Second-order bounds on the double occupancy of C5 in 1,2-azaborine

1,2-Azaborine, C₄H₆BN, is the planar ring NH–BH–CH–CH–CH–CH, numbered 1 to 6 in that order. The ring atoms lie on a circle in the yz plane, with z pointing from its centre to N1 and numbers increasing from +z towards +y, and outside bonds are radial. It has N1–B2 = 1.44, B2–C3 = 1.52, C3–C4 = 1.38, C4–C5 = 1.42, C5–C6 = 1.37, C6–N1 = 1.36, N–H = 1.01, B–H = 1.19 and C–H = 1.09 Å. Ĥ is the Coulomb Hamiltonian of 6 π electrons (36 more are frozen) in 6 orbitals: π₁² π₂² π₃² of Hartree–Fock (RHF) in cc-pVDZ, and the 3 virtual π combinations closest to the STO-3G space. Its rounded integrals define a finite-basis problem, not the continuum one. Energies are in Eh, with totals counted from E(RHF) = −234.153 Eh. The Fock levels are π₁ −0.533 (47% on N1), π₂ −0.390 (36% on C4), π₃ −0.299 (30% on C3), π₄ 0.212 (30% on C4), π₅ 0.279 (42% on B2) and π₆ 0.458. Percentages are uncertified weights of orbitals on atoms and, below, of vectors in excitations i → a of the RHF determinant (only the largest are listed).

ψ is the lowest of 175 ¹A′ states (in Cs), and A is the double occupancy of C5, n↑n↓ in its atomic π orbital. Operators are projected on these states. Atomic orbitals are the valence STO-3G functions, projected on the active orbitals and Löwdin-orthogonalized. Enclose ⟨A⟩ in ψ with a width quadratic in the error of the trial states φ: configuration interaction truncated by excitation rank. A sharp floor under the second level may be used. Bounds are rounded outwards. Widths are taken from the printed bounds; other table entries, intermediate steps and diagnostics use unrounded values.

As exceptions, shares of the width and ratios quoted in the text come from the printed numbers. The bound s on the sine of φ's angle to ψ is rounded up.

On the ¹A′ states, verified factorizations give A₋ = 0 ≤ A ≤ A₊ = 1. The second ¹A′ level (57% π₃ → π₄), rounded down, is β = 0.216. A verified Cholesky factorization of Ĥ − β plus a rank-one term proves that only ψ lies below it (this step needs the whole matrix, and is not timed below). Let E and a be the means in φ, r = (Ĥ − E)φ, σ = ‖r‖ and f = (A − a)φ. By Temple and Eckart, the sine of φ's angle to ψ is at most s = σ/√(σ² + (β − E)²).

For x ⊥ φ, subtracting [Ĥ, |x⟩⟨φ| − |φ⟩⟨x|] from A leaves ⟨A⟩ unchanged since ψ is an eigenstate (the hypervirial theorem). In φ, the mean becomes a′ = a − 2⟨r, x⟩ and the spread ρ = ‖f − Kx‖, where K is Ĥ − E projected off φ. Splitting ψ along and across φ then puts ⟨A⟩ between a′ ∓ 2sρ + s²(A∓ − a′ ∓ 2σ‖x‖), and solving Kx ≈ f removes the term linear in s.

CISDTQ has E = −0.0530 and σ = 0.005965, so s = 0.005965/√(0.005965² + 0.2690²) ≈ 0.0222. It has a = 0.236597, ‖f‖ = 0.4250 and ⟨r, f⟩ = 2.14×10⁻⁵. On f, K has mean 0.60453 and root mean square 0.63877, so the best multiple is x = (0.60453/0.63877²) f = 1.48 f, with ρ = 0.4250×√(1 − (0.60453/0.63877)²) ≈ 0.137. With x minimizing ρ among m vectors f, Kf, …:
m | ms | ρ | ‖x‖ | a′ | 2sρ | lower | upper
0 | – | 0.425 | 0 | 0.236597 | 0.0188 | 0.217 | 0.256
1 | 0.8 | 0.137 | 0.630 | 0.236533 | 0.00609 | 0.230 | 0.243
2 | 2 | 0.0523 | 0.768 | 0.236547 | 0.00232 | 0.2341 | 0.2393
4 | 4 | 0.0139 | 0.812 | 0.236545 | 0.000614 | 0.2358 | 0.2376
8 | 6 | 0.00138 | 0.819 | 0.236529 | 6.13×10⁻⁵ | 0.23634 | 0.23698
16 | 9 | 9.15×10⁻⁶ | 0.820 | 0.236529 | 4.05×10⁻⁷ | 0.23640 | 0.23691

At m = 16 the bounds are 0.236529 − 4.05×10⁻⁷ − 0.000491×(0.237 + 0.0098) and 0.236529 + 4.05×10⁻⁷ + 0.000491×(0.763 + 0.0098). The two terms in ρ are then 0.16% of the width, against 96% at m = 0. The last x is 28% π₃ → π₅, 27% π₂ → π₅ and 7.2% π₃ → π₆, and its largest contributions to a′ − a are −3.0×10⁻⁵ (π₁² π₂² π₃² → π₄² π₅² π₆²), −2.3×10⁻⁵ (π₁² π₂ π₃² → π₄² π₅ π₆²) and −1.5×10⁻⁵ (π₁² π₂² π₃ → π₄² π₅ π₆²).

Diagonalization gives 0.23653, from which these errors are counted. Each row uses the first m within 15% of its best width (before clipping to A's range), and the last column divides its width by 0.0818, the distance from RHF's 0.3183 to the uncertified true 0.2365 (A₋ or A₊ marks a bound no better than that):
φ | dimension | σ | s | error of a | of the last a′ | width at m = 0 | m used | lower | upper | relative width
RHF | 1 | 0.207 | 0.693 | 0.082 | −0.0062 | 1.0 | 4 | A₋ | 0.84 | 10
CISD | 55 | 0.0582 | 0.214 | 0.0078 | 4.7×10⁻⁵ | 0.42 | 8 | 0.220 | 0.277 | 0.70
CISDT | 120 | 0.0511 | 0.188 | 0.0049 | 0.00010 | 0.36 | 8 | 0.224 | 0.268 | 0.54
CISDTQ | 165 | 0.00596 | 0.0222 | 6.7×10⁻⁵ | −4.0×10⁻⁷ | 0.039 | 16 | 0.23640 | 0.23691 | 0.0062
CISDTQ5 | 174 | 0.00474 | 0.0177 | 3.0×10⁻⁵ | 2.3×10⁻⁷ | 0.031 | 16 | 0.23645 | 0.23677 | 0.0039

From CISD to CISDTQ5, s falls 12-fold, the plain width 14-fold and the corrected one 180-fold. The RHF value, 0.318296, is first excluded by CISD, and CISDTQ5 proves that correlation in this space lowers ⟨A⟩ by 0.08152 to 0.08185.